Weighted Anderson clusters for the spin-(½, ½, ½, 1) Heisenberg chain of linked squares

Each cell n ∈ ℤ has spins aₙ, bₙ, cₙ and dₙ of lengths ½, ½, ½ and 1 (ħ = 1), and

H = Σₙ [−aₙ·bₙ − aₙ·cₙ − bₙ·dₙ − cₙ·dₙ + 2 dₙ·aₙ₊₁].

Bound the ground-state energy per cell, e, by sharing each coupling among its copies in a finite cluster, equally and then optimally.

Gaps and percentage ranges come from the printed, rounded bounds, and the ranges are rounded outwards (lower ends down, upper ends up).

If the translates of K add up to H, then e is at least K's lowest level. All bounds are verified and rounded outwards. On the consecutive sites a₁, b₁, c₁, d₁, a₂ (written a₁…a₂), equal shares give

K = −a₁·b₁ − a₁·c₁ − b₁·d₁ − c₁·d₁ + 2 d₁·a₂.

For total spin 2, with a₁ + b₁, a₁ + b₁ + c₁ and a₁ + b₁ + c₁ + d₁ of lengths (0, ½, 3/2), (1, ½, 3/2), (1, 3/2, 3/2) or (1, 3/2, 5/2), the matrix is [[5/4, √3/12, −√15/6, 0], [√3/12, 13/12, −√5/6, 0], [−√15/6, −√5/6, 17/30, 6/5], [0, 0, 6/5, −29/10]]. The sectors of K begin at −2 for total spin 0 (3 multiplets), −2.177 for 1 (6), −3.286 for 2 (4) and −0.5 for 3 (1). The lowest is a root of 4λ³ + 4λ² − 27λ + 10. So e ≥ −3.286.

On d₁…a₃, equal shares give

K = −a₂·b₂ − a₂·c₂ − b₂·d₂ − c₂·d₂ + d₁·a₂ + d₂·a₃.

The sectors of K begin at −2 for total spin 0 (6 multiplets), −3.224 for 1 (13), −2.948 for 2 (11), −1.856 for 3 (5) and −0.5 for 4 (1). So e ≥ −3.224.

The lowest multiplet has ⟨d₁·a₂⟩ = −0.947 and ⟨d₂·a₃⟩ = −0.920. To first order, moving part of a positive coupling to a copy with a higher mean raises the level. Optimizing and rounding gives

K = −a₂·b₂ − a₂·c₂ − b₂·d₂ − c₂·d₂ + 0.75 d₁·a₂ + 1.25 d₂·a₃.

The sectors of K begin at −2 for total spin 0, −3.221 for 1, −2.980 for 2, −2.201 for 3 and −0.5 for 4. So e ≥ −3.221.

Matrix-product states of bond dimension χ give e ≤ −3.102 (χ = 2), −3.142 (χ = 4), −3.153 (χ = 8) and −3.156 (χ = 16 to 48). For 11 of the 26 clusters tried, picked by their results, the table has the lower bound with equal shares, that level's total spin, and the bound with optimized shares. A gap is the distance to −3.156 as a fraction of |e| ≈ 3.156.

cluster | spins | states | equal shares | total spin | gap | optimized | gap | time
a₁…a₂ | 5 | 48 | −3.286 | 2 | 4.1% | −3.286 | 4.1% | 0.01 s
d₁…a₃ | 6 | 144 | −3.224 | 1 | 2.2% | −3.221 | 2.1% | 0.03 s
a₁…c₂ | 7 | 192 | −3.239 | 1 | 2.6% | −3.221 | 2.1% | 0.05 s
d₁…c₃ | 8 | 576 | −3.252 | 0 | 3.0% | −3.221 | 2.1% | 0.1 s
b₁…b₃ | 9 | 1152 | −3.207 | ½ | 1.6% | −3.200 | 1.4% | 0.1 s
a₁…b₃ | 10 | 2304 | −3.224 | 1 | 2.2% | −3.196 | 1.3% | 0.2 s
b₁…c₃ | 10 | 2304 | −3.185 | 1 | 0.92% | −3.182 | 0.82% | 0.1 s
c₁…d₃ | 10 | 3456 | −3.225 | 3/2 | 2.2% | −3.190 | 1.1% | 0.4 s
d₁…a₄ | 10 | 3456 | −3.213 | ½ | 1.8% | −3.196 | 1.3% | 0.3 s
b₁…d₃ | 11 | 6912 | −3.202 | 2 | 1.5% | −3.178 | 0.70% | 0.8 s
a₁…d₃ | 12 | 13824 | −3.233 | 5/2 | 2.4% | −3.178 | 0.70% | 4 s

So −3.178 ≤ e ≤ −3.156. The lower bound comes from the row a₁…d₃, whose shares are listed below. The cluster a₁…b₃, which cuts d₀·a₁ on the left and a₃·c₃, b₃·d₃ on the right, leaves an optimized gap of 0.040, which is 1.5 times the 0.026 of b₁…c₃, which cuts a₁·b₁, a₁·c₁ on the left and b₃·d₃, c₃·d₃ on the right. On b₁…c₃ optimizing gains 0.003. With the rest kept equal, reweighting aₙ·bₙ, aₙ·cₙ, bₙ·dₙ and cₙ·dₙ alone recovers 96% of the unrounded gain; dₙ·aₙ₊₁ alone, 3% (separate gains need not add up).

On a₁…d₃, the rounded shares below, listed from left to right, prove e ≥ −3.178. At the optimum, some state of the lowest level gives all copies of a term one mean. The means are uncertified.

term | copies' means at equal shares | new shares | common mean at the optimum | trial state
aₙ·bₙ | 0.25, 0.19, 0.19 | −0.01, −0.55, −0.44 | 0.209 | 0.203
aₙ·cₙ | 0.25, 0.19, 0.19 | −0.01, −0.55, −0.44 | 0.209 | 0.203
bₙ·dₙ | 0.43, 0.43, 0.50 | −0.37, −0.58, −0.05 | 0.450 | 0.447
cₙ·dₙ | 0.43, 0.43, 0.50 | −0.37, −0.58, −0.05 | 0.450 | 0.447
dₙ·aₙ₊₁ | −0.95, −0.95 | 0.94, 1.06 | −0.930 | −0.928

The classical energy is −2.5, so fluctuations deepen it by 26.2 to 27.2%. Linear spin-wave theory gives −3.0372, above [−3.178, −3.156].

With coupling J on dₙ·aₙ₊₁, the cluster d₁…a₃ has these rounded best shares. The upper bounds use χ ≤ 16.

J | equal-share bound | shares of dₙ·aₙ₊₁ | e ≥ | e ≤
0.5 | −1.886 | 0.2, 0.3 | −1.885 | −1.845
1 | −2.313 | 0.4, 0.6 | −2.312 | −2.256
3 | −4.171 | 1.25, 1.75 | −4.167 | −4.099
4 | −5.135 | 19/12, 29/12 | −5.131 | −5.063